Lowest level of a polyomino of 16 squares with repulsive walls

· · A · · ·
· · B C · ·
· · D E F G
H I J K · ·
L M N O · ·
· P · · · ·

In the union of these 16 unit squares, a particle has the energy ∫|∇ψ|² + ∮αψ², so that ∂ψ/∂n + αψ = 0 on the boundary. Here α = 3 on every wall. Bound the lowest eigenvalue λ, in the continuum. Also bound s = ∫ψ² over the walls with α = 3, for the normalized ground state.

Bounds are rounded outwards (lower ones down, upper ones up). Gaps and the bounds on s come from the printed numbers.

A constant ψ gives λ ≤ (3×24)/16 = 9/2. Along a straight run of squares, the energy per unit probability is at least the lowest level of an interval with the same length and end coefficients.

direction | runs | length | α at the ends | level ≥
along x | A, P | 1 | 3, 3 | 3.906
along x | BC | 2 | 3, 3 | 1.421
along x | DEFG, HIJK, LMNO | 4 | 3, 3 | 0.455
along y | ABDJN | 5 | 3, 3 | 0.308
along y | CEKO | 4 | 3, 3 | 0.455
along y | F, G | 1 | 3, 3 | 3.906
along y | HL | 2 | 3, 3 | 1.421
along y | IMP | 3 | 3, 3 | 0.741

No square's two runs are cheaper than D's, so slicing gives λ ≥ 0.763.

From above, try a piecewise bilinear ψ with these corner values:

 ·  ·  0  0  ·  ·  ·
 ·  ·  2  3  1  ·  ·
 ·  ·  4 13  5  0  0
 1  4 10 20  7  0  0
 3 13 20 19  6  ·  ·
 1  5  7  6  2  ·  ·
 ·  1  0  ·  ·  ·  ·

Summed over A to P, ∫|∇ψ|² = (40 + 430 + 480 + 796 + 808 + 226 + 0 + 484 + 796 + 364 + 1020 + 480 + 808 + 1020 + 948 + 192)/6 = 1482 and ∫ψ² = (76 + 1288 + 1320 + 5368 + 4954 + 436 + 0 + 1222 + 5368 + 10864 + 6594 + 1320 + 4954 + 6594 + 2904 + 474)/36 = 4478/3. The integral of ψ² is 988/3 where α = 3. So λ ≤ 3705/2239 ≤ 1.655.

Hersch's method gives each shared edge its own number p, and adds p∫ψ² over that edge to the energy on one side and −p∫ψ² on the other, which changes nothing in total. Each square then separates into intervals with these Robin coefficients at their ends (α at walls), and λ is at least the lowest square's level. The table gives each interval's two coefficients and its ground state, with rounded constants and coordinates measured within the square, and adds up the exact levels, each rounded down.

square | x ends: ground state | y ends: ground state | level ≥
A | (3, 3): sin(1.98x + 0.58) | (−1.62, 3): sinh(1.58(1−y) + 0.58) | 3.906 − 2.489 = 1.417
B | (3, 0): cos(1.19(1−x)) | (−0.62, 1.62): sinh(0.0574(1−y) + 0.035) | 1.421 − 0.004 = 1.417
C | (0, 3): cos(1.19x) | (−0.75, 3): 1 + 3.00(1−y) | 1.421
D | (3, 0.11): sin(1.26x + 0.40) | (−0.49, 0.62): sinh(0.408(1−y) + 0.79) | 1.588 − 0.167 = 1.421
E | (−0.11, 1.58): sin(0.923(1−x) + 0.53) | (−0.03, 0.75): cos(0.747y + 0.040) | 0.852 + 0.558 = 1.410
F | (−1.58, 1.62): sinh(1.58(1−x) + 2.2) | (3, 3): sin(1.98y + 0.58) | −2.491 + 3.906 = 1.415
G | (−1.62, 3): sinh(1.58(1−x) + 0.58) | (3, 3): sin(1.98y + 0.58) | −2.489 + 3.906 = 1.417
H | (3, −0.69): sin(0.368x + 0.12) | (−0.09, 3): sin(1.13(1−y) + 0.36) | 0.135 + 1.278 = 1.413
I | (0.69, −0.53): sinh(0.442x + 0.76) | (0.12, 3): sin(1.27(1−y) + 0.40) | −0.196 + 1.602 = 1.406
J | (0.53, 0.25): cos(0.847x − 0.56) | (0.26, 0.49): cos(0.834y − 0.30) | 0.716 + 0.695 = 1.411
K | (−0.25, 3): sin(1.00(1−x) + 0.32) | (0.42, 0.03): cos(0.633y − 0.59) | 1.007 + 0.400 = 1.407
L | (3, −0.81): sinh(0.373x + 0.13) | (3, 0.09): sin(1.25y + 0.39) | −0.140 + 1.558 = 1.418
M | (0.81, −0.06): cos(0.746x − 0.83) | (1.62, −0.12): sin(0.923y + 0.52) | 0.556 + 0.852 = 1.408
N | (0.06, 0.4): cos(0.647x − 0.093) | (3, −0.26): sin(0.995y + 0.32) | 0.418 + 0.989 = 1.407
O | (−0.4, 3): sin(0.856(1−x) + 0.28) | (3, −0.42): sin(0.833y + 0.27) | 0.732 + 0.693 = 1.425
P | (3, 3): sin(1.98x + 0.58) | (3, −1.62): sinh(1.58y + 0.58) | 3.906 − 2.489 = 1.417

Hence λ ≥ 1.406, set by I. Subdividing tightens this. Each row below uses the optimal p on its grid for the lower bound, and Rayleigh–Ritz with piecewise biquadratic functions for the upper one. Graded parts grow as 1:3:5:… from both ends.

parts per side | numbers p | functions | lower | upper | gap/upper | time
1 | 20 | 89 | 1.412 | 1.450 | 2.6% | 10 ms
2 equal | 104 | 305 | 1.430 | 1.446 | 1.1% | 20 ms
4 graded | 464 | 1121 | 1.4401 | 1.4444 | 0.30% | 60 ms
8 graded | 1952 | 4289 | 1.4431 | 1.4443 | 0.083% | 0.2 s
16 graded | 8000 | 16769 | 1.44396 | 1.44426 | 0.021% | 0.7 s

If α = 3 is changed to β, the old ground state shows that the new level is at most 1.44426 + (β − 3)s.

β | lower | upper | hence
1.5 | 1.0734 | 1.0737 | s ≤ 0.248
2.7 | 1.3896 | 1.3901 | s ≤ 0.183
3.3 | 1.4914 | 1.4921 | s ≥ 0.157
4.5 | 1.6371 | 1.6380 | s ≥ 0.128

The best biquadratic trial state has s = 0.169, with 19.4% along the left of ABD, 19.0% along the right of KO, 18.6% along the bottom of NO, 17.6% along the top of HI and 25.4% along the other twelve.